Does a sum of classical squares stay positive?

(a) On the line, with [x, p] = i, let H be the Weyl-ordered operator with the symbol h = (x² + p² − 1)² + (x² − 1)². Prove or refute the claim H ≥ 0, and enclose E₀, the infimum of ⟨H⟩.
(b) As in (a), with h = (2x² + p² − 1)² + (x² − 1)².
(c) As in (a), with h = (3x² + p² − 1)² + (x² − 1)².

Bounds are rounded outwards (lower ones down, upper ones up). Gaps and percentages come from the rounded numbers as printed.

(a) Expanded, h = 2x⁴ + 2x²p² + p⁴ − 4x² − 2p² + 2. Weyl ordering turns x²p² into px²p − 1/2. So H = p⁴ + 2px²p − 2p² + 2x⁴ − 4x² + 1.

H is real, so take ψ real. Products are reduced by parts: ∫fψψ′ = −½∫f′ψ², ∫fψ′ψ″ = −½∫f′ψ′² and ∫fψψ″ = ∫(½f″ψ² − fψ′²).

The squares
  ‖ψ″ − x²ψ + (19/16)ψ‖² = ⟨p⁴ + 2px²p − (19/8)p² + x⁴ − (19/8)x² − 151/256⟩
  ‖x²ψ − (7/8)ψ‖² = ⟨x⁴ − (7/4)x² + 49/64⟩
  (3/8)‖ψ′ + (1/2)xψ‖² = ⟨(3/8)p² + (3/32)x² − 3/16⟩
  (1/32)‖xψ‖² = ⟨(1/32)x²⟩
add up to ⟨H − 259/256⟩, so E₀ ≥ 259/256 > 1.011.

The state e^(−7x²/12) has ⟨p⁴⟩ = 49/48, ⟨px²p⟩ = 3/4, ⟨p²⟩ = 7/12, ⟨x⁴⟩ = 27/49 and ⟨x²⟩ = 3/7, so E₀ ≤ 49/48 + 3/2 − 7/6 + 54/49 − 12/7 + 1 = 4097/2352 < 1.742.

The state (1 + x²/4)e^(−3x²/4) has ⟨p⁴⟩ = 273/304, ⟨px²p⟩ = 179/228, ⟨p²⟩ = 127/228, ⟨x⁴⟩ = 299/513 and ⟨x²⟩ = 77/171, so E₀ ≤ 273/304 + 179/114 − 127/114 + 598/513 − 308/171 + 1 = 14107/8208 < 1.719.

So 1.011 ≤ E₀ ≤ 1.719, a gap of 41% of |E₀|. Numerically (uncertified) E₀ ≈ 1.7147. On the same scale the lower bound misses it by 41%, and the upper bounds 1.742 and 1.719 by 1.6% and 0.25%. The claim holds here. It can fail: the symbol x²p² gives px²p − 1/2, whose infimum is −1/4.

(b) Expanded, h = 5x⁴ + 4x²p² + p⁴ − 6x² − 2p² + 2. So H = p⁴ + 4px²p − 2p² + 5x⁴ − 6x².

The squares
  ‖ψ″ − 2x²ψ + (3/2)ψ‖² = ⟨p⁴ + 4px²p − 3p² + 4x⁴ − 6x² − 7/4⟩
  ‖x²ψ − (1/2)ψ‖² = ⟨x⁴ − x² + 1/4⟩
  ‖ψ′ + xψ‖² = ⟨p² + x² − 1⟩
add up to ⟨H − 5/2⟩, so E₀ ≥ 5/2 = 2.5.

Mixing xψ′ into the squares does better:
  ‖ψ″ + (67/30)x²ψ + (29/10)xψ′ + (41/30)ψ‖² = ⟨p⁴ + (1183/300)px²p − (169/30)p² + (4489/900)x⁴ − (11993/900)x² + 1067/450⟩
  (11/900)‖x²ψ + (21/11)xψ′ + (13/11)ψ‖² = ⟨(49/1100)px²p + (11/900)x⁴ − (37/900)x² − 26/2475⟩
  (2/165)‖xψ′ + (3/4)ψ‖² = ⟨(2/165)px²p − 1/440⟩
  (109/30)‖ψ′ + (155/109)xψ‖² = ⟨(109/30)p² + (4805/654)x² − 31/6⟩
  (32/1635)‖xψ‖² = ⟨(32/1635)x²⟩
These add up to ⟨H − 337/120⟩, so E₀ ≥ 337/120 > 2.808.

The state e^(−3x²/4) has ⟨p⁴⟩ = 27/16, ⟨px²p⟩ = 3/4, ⟨p²⟩ = 3/4, ⟨x⁴⟩ = 1/3 and ⟨x²⟩ = 1/3, so E₀ ≤ 27/16 + 3 − 3/2 + 5/3 − 2 = 137/48 < 2.855.

So 2.808 ≤ E₀ ≤ 2.855, a gap of 1.7% of |E₀|. Numerically (uncertified) E₀ ≈ 2.8368. On the same scale the lower bounds 2.500 and 2.808 miss it by 12% and 1.0%, and the upper by 0.64%. The claim holds here.

(c) Expanded, h = 10x⁴ + 6x²p² + p⁴ − 8x² − 2p² + 2. So H = p⁴ + 6px²p − 2p² + 10x⁴ − 8x² − 1.

The squares
  ‖ψ″ − 3x²ψ + (7/4)ψ‖² = ⟨p⁴ + 6px²p − (7/2)p² + 9x⁴ − (21/2)x² − 47/16⟩
  ‖x²ψ − (1/2)ψ‖² = ⟨x⁴ − x² + 1/4⟩
  (3/2)‖ψ′ + (3/2)xψ‖² = ⟨(3/2)p² + (27/8)x² − 9/4⟩
  (1/8)‖xψ‖² = ⟨(1/8)x²⟩
add up to ⟨H − 63/16⟩, so E₀ ≥ 63/16 > 3.937.

The state e^(−5x²/6) has ⟨p⁴⟩ = 25/12, ⟨px²p⟩ = 3/4, ⟨p²⟩ = 5/6, ⟨x⁴⟩ = 27/100 and ⟨x²⟩ = 3/10, so E₀ ≤ 25/12 + 9/2 − 5/3 + 27/10 − 12/5 − 1 = 253/60 < 4.217.

So 3.937 ≤ E₀ ≤ 4.217, a gap of 6.7% of |E₀|. Numerically (uncertified) E₀ ≈ 4.2076. On the same scale the lower bound misses it by 6.4%, and the upper by 0.22%. The claim holds here.